Weighted clusters for the spin-1/2 Heisenberg model on the J₁–J₂ body-centred cubic lattice, J = (1, −0.3)

Spins 1/2 sit on the infinite J₁–J₂ body-centred cubic lattice. Its 3D cell has one site (A), and A(1,0,0) is A shifted by (1,0,0) cells. Each cell's seven bonds form two symmetry classes:
class 1, J₁ = 1: A–A(1,0,0), A–A(0,1,0), A–A(0,0,1), A–A(1,1,1) (first neighbours, making a connected net)
class 2, J₂ = −0.3: A–A(1,1,0), A–A(1,0,1), A–A(0,1,1) (second neighbours, making separate nets)
H = Σ J Sᵢ·Sⱼ counts each bond once, with ħ = 1. Bound the ground-state energy per site, e.

Bounds are rounded outwards (lower ones down, upper ones up), and a tiny safety margin can shift even round values. Unless stated otherwise, gaps and percentages come from the printed numbers.

Let c₁, c₂ be the means of ⟨S·S⟩ over each class. Then e = 4c₁ − 0.9 c₂. Adding angular momenta shows −c₂ ≥ −1/4 on a bond and 8c₁ ≥ −5/2 on an eight-arm star. Multiplying by 0.9 and 0.5 and summing gives e ≥ −1.4750.

Any state bounds e from above. These repeat a unit along the given cell vectors, perhaps with commuting or disjoint gates on top, so that interval arithmetic can evaluate them on the infinite lattice.
optimized unit | repeated by | e ≤
two unentangled spins | (1,1,0) (1,0,1) (0,1,1) | −1.225 + 10⁻⁶
two spins with 14 commuting gates exp(−iθSᶻSᶻ), one a bond, in local axes | (1,1,0) (1,0,1) (0,1,1) | −1.3439
one 16-site cluster | (2,2,0) (2,0,2) (0,2,2) | −1.2820
one 16-site cluster joined by four 4-site gates | (2,2,0) (2,0,2) (0,2,2) | −1.3136

For Anderson's cluster bound, spread one cell's total couplings, 4 for c₁ and −0.9 for c₂, over the matching terms in a cluster, to make an operator W. Averaged over its symmetry copies, ⟨W⟩ = e in the ground state, so e ≥ λ for its lowest eigenvalue λ. The weights can be tuned, and other terms added with weights that cancel over equivalent places, since neither changes that average. These are six of 50 clusters tried with tuned weights, each the best trade-off of bound and simplicity in its size range, except V, picked as a weaker contrast:
I, a triangle with two of its 25 neighbours: A, A(1,0,0), A(0,0,−1), A(−1,0,0), A(0,0,1)
II, A with six of its 14 neighbours: A, A(0,−1,0), A(0,0,−1), A(1,1,1), A(0,1,0), A(0,0,1), A(−1,−1,−1)
III, A with eight of its 14 neighbours: A, A(1,0,0), A(−1,0,0), A(0,1,0), A(0,−1,0), A(0,0,1), A(0,0,−1), A(1,1,1), A(−1,−1,−1)
IV, a triangle with ten of its 25 neighbours: A, A(1,0,0), A(0,0,−1), A(1,0,1), A(−1,0,−1), A(−1,0,0), A(0,0,1), A(0,1,0), A(0,−1,0), A(1,1,1), A(−1,−1,−1), A(2,0,1), A(−1,0,−2)
V, a class-2 square with nine of its 34 neighbours: A, A(1,1,0), A(1,0,−1), A(0,−1,−1), A(0,0,−1), A(0,1,0), A(1,1,−1), A(−1,−1,−1), A(0,−1,−2), A(−1,0,−1), A(0,1,−1), A(0,0,−2), A(−1,−1,−2)
VI, a class-2 square with ten of its 34 neighbours and two further sites: A, A(1,1,0), A(1,0,−1), A(0,−1,−1), A(1,0,0), A(0,0,−1), A(2,0,1), A(−1,0,−2), A(2,0,0), A(1,−1,0), A(1,0,1), A(−1,0,−1), A(0,1,−1), A(0,0,−2), A(2,1,1), A(−1,−1,−2)

The table has certified lower bounds on e, with the number of free weights in brackets. The gap is from a row's best bound to the best trial state's energy, relative to that energy's magnitude, 1.3439.
cluster | sites | bonds by class | equal weights | tuned weights | added pair terms | added four-site terms | gap | seconds
I | 5 | 4+2 | −1.7251 | none free | none free | none free | 28% | <0.1
II | 7 | 6+6 | −1.5584 | none free | none free | none free | 16% | <0.1
III | 9 | 8+12 | −1.4751 | none free | none free | none free | 9.8% | 0.1
IV | 13 | 18+16 | −1.5338 | −1.4624 (12) | −1.4357 (22) | not run | 6.8% | 2
V | 13 | 24+16 | −1.5789 | −1.4751 (3) | −1.4751 (5) | −1.4751 (66) | 9.8% | 2
VI | 16 | 24+23 | −1.5288 | −1.4280 (6) | −1.4228 (10) | not run | 5.9% | 17
On VI, tuned weights close 55% of the gap from −1.5288 and added pair terms 2.8%.

Number the sites of VI from 1 to 16. Each row's terms share its weight evenly.
for | terms | equal weight | mean in a ground state of that W | tuned weight
c₁ | 1–5, 1–6, 2–5, 2–6, 3–5, 3–6, 4–5, 4–6 | 4/3 | −0.304 | 1.64
c₁ | 5–9, 5–10, 5–11, 5–15, 6–12, 6–13, 6–14, 6–16 | 4/3 | −0.310 | 2.3
c₁ | 7–9, 7–10, 7–11, 7–15, 8–12, 8–13, 8–14, 8–16 | 4/3 | −0.371 | 0.06
c₂ | 1–2, 1–4, 2–3, 3–4 | −18/115 | 0.250 | 0.4
c₂ | 1–11, 1–12, 2–13, 2–15, 3–9, 3–14, 4–10, 4–16 | −36/115 | 0.230 | 0.05
c₂ | 5–6 | −9/230 | 0.203 | −1.97
c₂ | 5–7, 6–8 | −9/115 | 0.225 | 0.05
c₂ | 9–10, 9–15, 10–11, 11–15, 12–13, 12–16, 13–14, 14–16 | −36/115 | 0.250 | 0.57
Equal weights let c₁ be −0.371 on 7–9 but −0.304 on the equivalent 1–5. Tuning gives these two terms the weights 0.0075 and 0.21, and both means become −0.303 in a mixture of the tuned W's lowest states. For total Sᶻ = 1, 2, 3, 4, 5, W's lowest levels are −1.4280, −1.4280, −1.4280, −1.4279, −1.4233, and no other sector goes below the least of them. With these rounded weights, interval Cholesky factorization proves W ≥ −1.4280, so e ≥ −1.4280.

That optimum still tells apart operators that the lattice makes equivalent. Added terms equalize the sets (a) and (b) in turn, each the best of up to four tried, using three of the four further free weights.
set | added terms | mean just before its turn | weight
(a) | S·S on 1–7, 1–8, 2–7, 2–8, 3–7, 3–8, 4–7, 4–8 | −0.269 | −0.481
(a) | S·S on 5–12, 5–13, 5–14, 5–16, 6–9, 6–10, 6–11, 6–15 | −0.249 | 0.481
(b) | S·S on 1–3, 2–4 | 0.250 | 0.274
(b) | S·S on 1–10, 1–13, 1–15, 1–16, 2–9, 2–11, 2–12, 2–14, 3–10, 3–13, 3–15, 3–16, 4–9, 4–11, 4–12, 4–14 | 0.243 | −0.657
(b) | S·S on 9–11, 10–15, 12–14, 13–16 | 0.250 | 0.383
The eight earlier weights are now 2.033, 2.122, −0.155, 0.538, −0.302, −0.891, −1.015, 0.77. With this rounding, W ≥ −1.4232, so e ≥ −1.4232, a gain of 0.0048. With unrounded weights, the two steps bring 42% and 58% of the gain. The table's −1.4228 comes from a separate certificate, with all ten free weights tuned to seven decimals.

The best lower bound is the table's entry for VI with added pair terms, whose certificate isn't printed. So −1.4228 ≤ e ≤ −1.3439, which is 0.1189 to 0.1978 below the unentangled state's −1.225. Quantum Monte Carlo on 1000 sites at temperature 1/40 gives an uncertified −1.3601 ± 0.0002, 79% of the way from the lower bound to the upper.
uncertified mean | optimum of cluster VI | best trial state | difference × coefficient in e
c₁ | −0.3011 | −0.2828 | 0.0732
c₂ | 0.2426 | 0.2364 | 0.0056
The last column adds up to 0.0788, which differs from cluster VI's gap of 0.0789 owing to rounding.

Retuning cluster IV, without added terms, at other values of J₂ gives these bounds, beside its uncertified means:
J₂ | e ≥ | c₁ | c₂
−0.9 | −1.9053 | −0.31 | 0.25
−0.7 | −1.7573 | −0.31 | 0.25
−0.5 | −1.6097 | −0.31 | 0.25
−0.1 | −1.3156 | −0.31 | 0.24
0.1 | −1.1693 | −0.31 | 0.24
0.5 | −0.9021 | −0.28 | 0.14
Used as a trial state at another J₂, the original ground state has energy e + (3c₂)(J₂ + 0.3), which can't be below that row's bound. Since e ≤ −1.3439, J₂ = 0.5 gives c₂ ≥ (−0.9021 + 1.3439)/2.4 ≥ 0.184.